Exact dimer ground states of a spin-½ chain with two dimers and a lone spin per cell

Each cell n ∈ ℤ has spins aₙ, bₙ, cₙ, dₙ and fₙ of length ½ (ħ = 1), in that order. With Tₙ = aₙ + bₙ and Uₙ = cₙ + dₙ,

H = D + λV, D = Σₙ [0.5 Tₙ² + 0.5 Uₙ²], V = Σₙ [dₙ·Tₙ₊₁ + fₙ·Tₙ₊₁ + dₙ·Tₙ].

Singlets on these dimers have energy 0. Bracket the range −λ₋ ≤ λ ≤ λ₊ in which no state is lower.

Bounds are rounded outwards (lower ones down, upper ones up), but values after ≈ are rounded to the nearest. Percentages come from the printed bounds.

If C is a spin, or a sum of spins, outside a dimer of total spin T, and has length at most ℓ, then −r T²/2 ≤ C·T ≤ ℓ T²/2, with r = 1 for ℓ = ½ and ℓ + 1 otherwise, the triplet being the worst case. H ≥ 0 as long as each dimer's term in D pays for its terms in λV.

For λ > 0, the terms of V, grouped by dimer, obey (dₙ₋₁ + fₙ₋₁ + dₙ)·Tₙ ≥ −(5/2) Tₙ²/2, so λ₊ ≥ 2/5. H is also the sum of the translates of

0.25 T₂² + 0.25 T₃² + 0.5 U₂² + λ[d₂·T₃ + 0.5 f₁·T₂ + 0.5 f₂·T₃ + d₂·T₂],

which on f₁…b₃ first turns negative at |λ| = 0.6154 for total spin 0, 0.6016 for 1, 0.8361 for 2 and 1.4568 for 3 (and no sooner for any other), so λ₊ ≥ 0.601.

Any state with ⟨λV⟩ < 0 wins once |λ| > ⟨D⟩/|⟨V⟩|. Trial states that gained little or nothing are left out. As a product state that repeats every cell, couple b₁ + c₁ (spin 1) with d₁ to total spin ½, pointing up, so that, for example, ⟨b₁·d₁⟩ = −1/2, ⟨bᶻ₁⟩ = 1/3 and ⟨dᶻ₁⟩ = −1/6; couple f₁ with a₂ to a singlet, so that ⟨f₁·a₂⟩ = −3/4. Per cell this has ⟨D⟩ = 1 and ⟨V⟩ = −47/36, so λ₊ ≤ 36/47 ≈ 0.7660. The best state of a finite run, with singlets and unpolarized lone spins elsewhere, gives λ₊ ≤ 0.7388 on c₁…b₂ (total spin ½), 0.6332 on c₁…d₂ (½) and 0.6275 on c₁…d₃ (1). Matrix-product states of bond dimension χ give λ₊ ≤ 1.2788/2.0514 ≤ 0.6234 (χ = 4) and 1.2416/2.0057 ≤ 0.6191 (χ = 8). Sharing each term among its copies in a cluster, equally or optimally, gives these lower bounds on λ₊:

best cluster tried of each length | equal shares | optimized | short of 0.6191 by | time
d₁…d₂ | 0.459 | 0.459 | 26% | 0.03 s
a₁…b₂ | 0.414 | 0.591 | 4.5% | 0.03 s
f₁…b₃ | 0.601 | 0.601 | 2.9% | 0.02 s
f₁…c₃ | 0.601 | 0.601 | 2.9% | 0.03 s
c₁…b₃ | 0.479 | 0.602 | 2.8% | 0.1 s
b₁…b₃ | 0.479 | 0.602 | 2.8% | 0.5 s
a₁…b₃ | 0.462 | 0.608 | 1.8% | 2 s

So 0.608 ≤ λ₊ ≤ 0.6191. The lower bound comes from the row a₁…b₃, and the upper from the state with χ = 8, by separate certificates that are not printed.

For λ < 0, the terms of −V, grouped by dimer, obey −(dₙ₋₁ + fₙ₋₁ + dₙ)·Tₙ ≥ −(3/2) Tₙ²/2, so λ₋ ≥ 2/3. H is also the sum of the translates of

0.125 T₁² + 0.375 T₂² + 0.5 U₁² + λ[d₁·T₂ + f₁·T₂ + d₁·T₁],

which on a₁…b₂ first turns negative at |λ| = 0.9254 for total spin ½, 0.9254 for 3/2, 0.8728 for 5/2 and 1.3333 for 7/2, so λ₋ ≥ 0.872.

As a product state that repeats every cell, point a₁, b₁, d₁, f₁ up and c₁ down. Per cell this has ⟨D⟩ = 3/2 and ⟨V⟩ = 3/2, so λ₋ ≤ 1. Finite runs give λ₋ ≤ 0.9780 on c₁…d₂ (total spin 3/2) and 0.9301 on c₁…d₃ (3). Matrix-product states give λ₋ ≤ 1.2550/1.4168 ≤ 0.8858 (χ = 4) and 1.2230/1.3848 ≤ 0.8832 (χ = 8). Clusters give these lower bounds on λ₋:

best cluster tried of each length | equal shares | optimized | short of 0.8832 by | time
d₁…d₂ | 0.811 | 0.811 | 8.2% | 0.02 s
a₁…b₂ | 0.6949 | 0.872 | 1.3% | 0.02 s
f₁…b₃ | 0.8746 | 0.8746 | 0.97% | 0.03 s
f₁…c₃ | 0.8746 | 0.8746 | 0.97% | 0.04 s
c₁…b₃ | 0.736 | 0.8759 | 0.83% | 0.1 s
d₁…d₃ | 0.811 | 0.8759 | 0.83% | 0.4 s
a₁…b₃ | 0.710 | 0.8788 | 0.50% | 2 s

So 0.8788 ≤ λ₋ ≤ 0.8832. The lower bound comes from the row a₁…b₃, and the upper from the state with χ = 8, by separate certificates that are not printed.